Ground-state bootstrap of three planar rotors with chiral coupling

The angles φⱼ have period 2π, and nⱼ = −i ∂/∂φⱼ has no cut-off. H = n₁² + n₂² + n₃² + V, with
  V = 2 cos 2φ₁ + 0.5 sin(φ₁ − φ₃) + 0.5 sin(φ₁ − φ₂) + 2 cos 2φ₂ + 2 cos 2φ₃.
Bound the ground energy E₀ on both sides.

Bounds are rounded outwards (lower ones down, upper ones up). Gaps and growth factors come from the printed numbers.

The ground state is invariant under (φ₁, φ₂, φ₃) → (−φ₁, −φ₂ + π, −φ₃ + π), (φ₁, φ₂, φ₃) → (φ₁ + π, φ₂ + π, φ₃ + π) and (φ₂, φ₃) → (φ₃, φ₂). For an angle θ, write i[H, θ] = 2κm with [θ, m] = i, and V′ = i[m, V]. The stationarity of m sin tθ is the recursion 2κt⟨m cos tθ m⟩ = ⟨V′ sin tθ⟩ − ½κt³⟨cos tθ⟩. For instance, at t = 1:
  θ = 2φ₁: κ = 4, m = 0.5n₁, V′ = −2 sin 2φ₁ + 0.25 cos(φ₁ − φ₃) + 0.25 cos(φ₁ − φ₂)
    ⟨m cos θ m⟩ = (−8 − 16⟨cos 2φ₁⟩ + ⟨sin(φ₁ + φ₂)⟩ + ⟨sin(φ₁ + φ₃)⟩ + 8⟨cos 4φ₁⟩ + ⟨sin(3φ₁ − φ₃)⟩ + ⟨sin(3φ₁ − φ₂)⟩)/64
  θ = φ₁ − φ₃: κ = 2, m = 0.5n₁ − 0.5n₃, V′ = −2 sin 2φ₁ + 0.5 cos(φ₁ − φ₃) + 0.25 cos(φ₁ − φ₂) + 2 sin 2φ₃
    ⟨m cos θ m⟩ = (−16⟨cos(φ₁ + φ₃)⟩ − 8⟨cos(φ₁ − φ₃)⟩ + ⟨sin(φ₂ − φ₃)⟩ + 8⟨cos(3φ₁ − φ₃)⟩ + 2⟨sin(2φ₁ − 2φ₃)⟩ + ⟨sin(2φ₁ − φ₂ − φ₃)⟩ + 8⟨cos(φ₁ − 3φ₃)⟩)/32
  θ = 2φ₂: κ = 4, m = 0.5n₂, V′ = −0.25 cos(φ₁ − φ₂) − 2 sin 2φ₂
    ⟨m cos θ m⟩ = (−8 − ⟨sin(φ₁ + φ₂)⟩ − 16⟨cos 2φ₂⟩ + ⟨sin(φ₁ − 3φ₂)⟩ + 8⟨cos 4φ₂⟩)/64

For a real periodic F, H is the local energy ε = (H exp F)/exp F plus a positive form in the operators ∂ⱼ − ∂ⱼF. Take
  F = −0.37 cos 2φ₁ − 0.15 sin(φ₁ − φ₃) − 0.15 sin(φ₁ − φ₂) − 0.37 cos 2φ₂ − 0.37 cos 2φ₃
  ∂₁F = 0.74 sin 2φ₁ − 0.15 cos(φ₁ − φ₃) − 0.15 cos(φ₁ − φ₂)
  ∂₂F = 0.15 cos(φ₁ − φ₂) + 0.74 sin 2φ₂
  ∂₃F = 0.15 cos(φ₁ − φ₃) + 0.74 sin 2φ₃
  ε = −0.8664 + 0.52 cos 2φ₁ + 0.2 sin(φ₁ − φ₃) + 0.2 sin(φ₁ − φ₂) + 0.52 cos 2φ₂ − 0.0225 cos(φ₂ − φ₃) + 0.52 cos 2φ₃ + 0.2738 cos 4φ₁ + 0.111 sin(3φ₁ − φ₃) + 0.111 sin(3φ₁ − φ₂) − 0.0225 cos(2φ₁ − 2φ₃) − 0.0225 cos(2φ₁ − φ₂ − φ₃) − 0.0225 cos(2φ₁ − 2φ₂) + 0.111 sin(φ₁ − 3φ₃) + 0.111 sin(φ₁ − 3φ₂) + 0.2738 cos 4φ₂ + 0.2738 cos 4φ₃
A sum of squares proves ε ≥ −2.17, so E₀ ≥ −2.17.

At level L, an operator O combines products of up to L of V's exponentials, and of up to L − 1 with one nⱼ. Every state has ⟨O†O⟩ ≥ 0, and the ground state is stationary and has ⟨O†[H, O]⟩ ≥ 0 too. The least and greatest ⟨H⟩ that they allow bound E₀, by exactly checked semidefinite duals. The gap is from the lower bound to the best trial energy, relative to the energy gained from V, −E₀ ≈ 1.44.

L | operators | lower, from ⟨O†O⟩ alone | lower | upper | gap | seconds
1 | 14 | −2.13 | −1.72 | none | 0.19 | 0.2
2 | 86 | −1.499 | −1.4488 | 0.14 | 0.0042 | 4

Trial states give E₀ ≤ −1.365 (a product state) and E₀ ≤ −1.4427 (all |nⱼ| ≤ 9). With constraints left out at level 2:

restriction | lower | distance from the best trial energy grows by
only multiples of one term's angle | −1.476 | ×5.5
⟨O†[H, O]⟩ ≥ 0 only at level 1, stationarity kept | −1.486 | ×7.1
no new operator uses 2φ₁ | −1.511 | ×11
no new operator uses φ₁ − φ₃ or φ₁ − φ₂ | −1.499 | ×9.2
no new operator uses 2φ₂ or 2φ₃ | −1.59 | ×24

The constraints bound other means too. The last two columns are uncertified.

mean of | certified at level 2, with ⟨H⟩ ≤ the trial energy | an optimum of ⟨O†O⟩ ≥ 0 at level 1 | product state
sin(φ₁ − φ₂) | [−0.209, −0.137] | −0.22 | 0 within 10⁻⁴
cos 2φ₁ | [−0.428, −0.373] | −0.49 | −0.42
cos 2φ₂ | [−0.438, −0.399] | −0.52 | −0.42
n₁² | [0.352, 0.449] | 0.38 | 0.38
n₁n₂ | [−0.024, −0.009] | −0.015 | 0 within 10⁻⁴
n₃² | [0.369, 0.446] | 0.39 | 0.38

Second-order perturbation theory gives −1.625, which is provably too low. The harmonic approximation min V + ½Σω, with min V ≈ −6.093 and ω ≈ 3.96, 4.01, 4.03, gives −0.093, which is provably too high.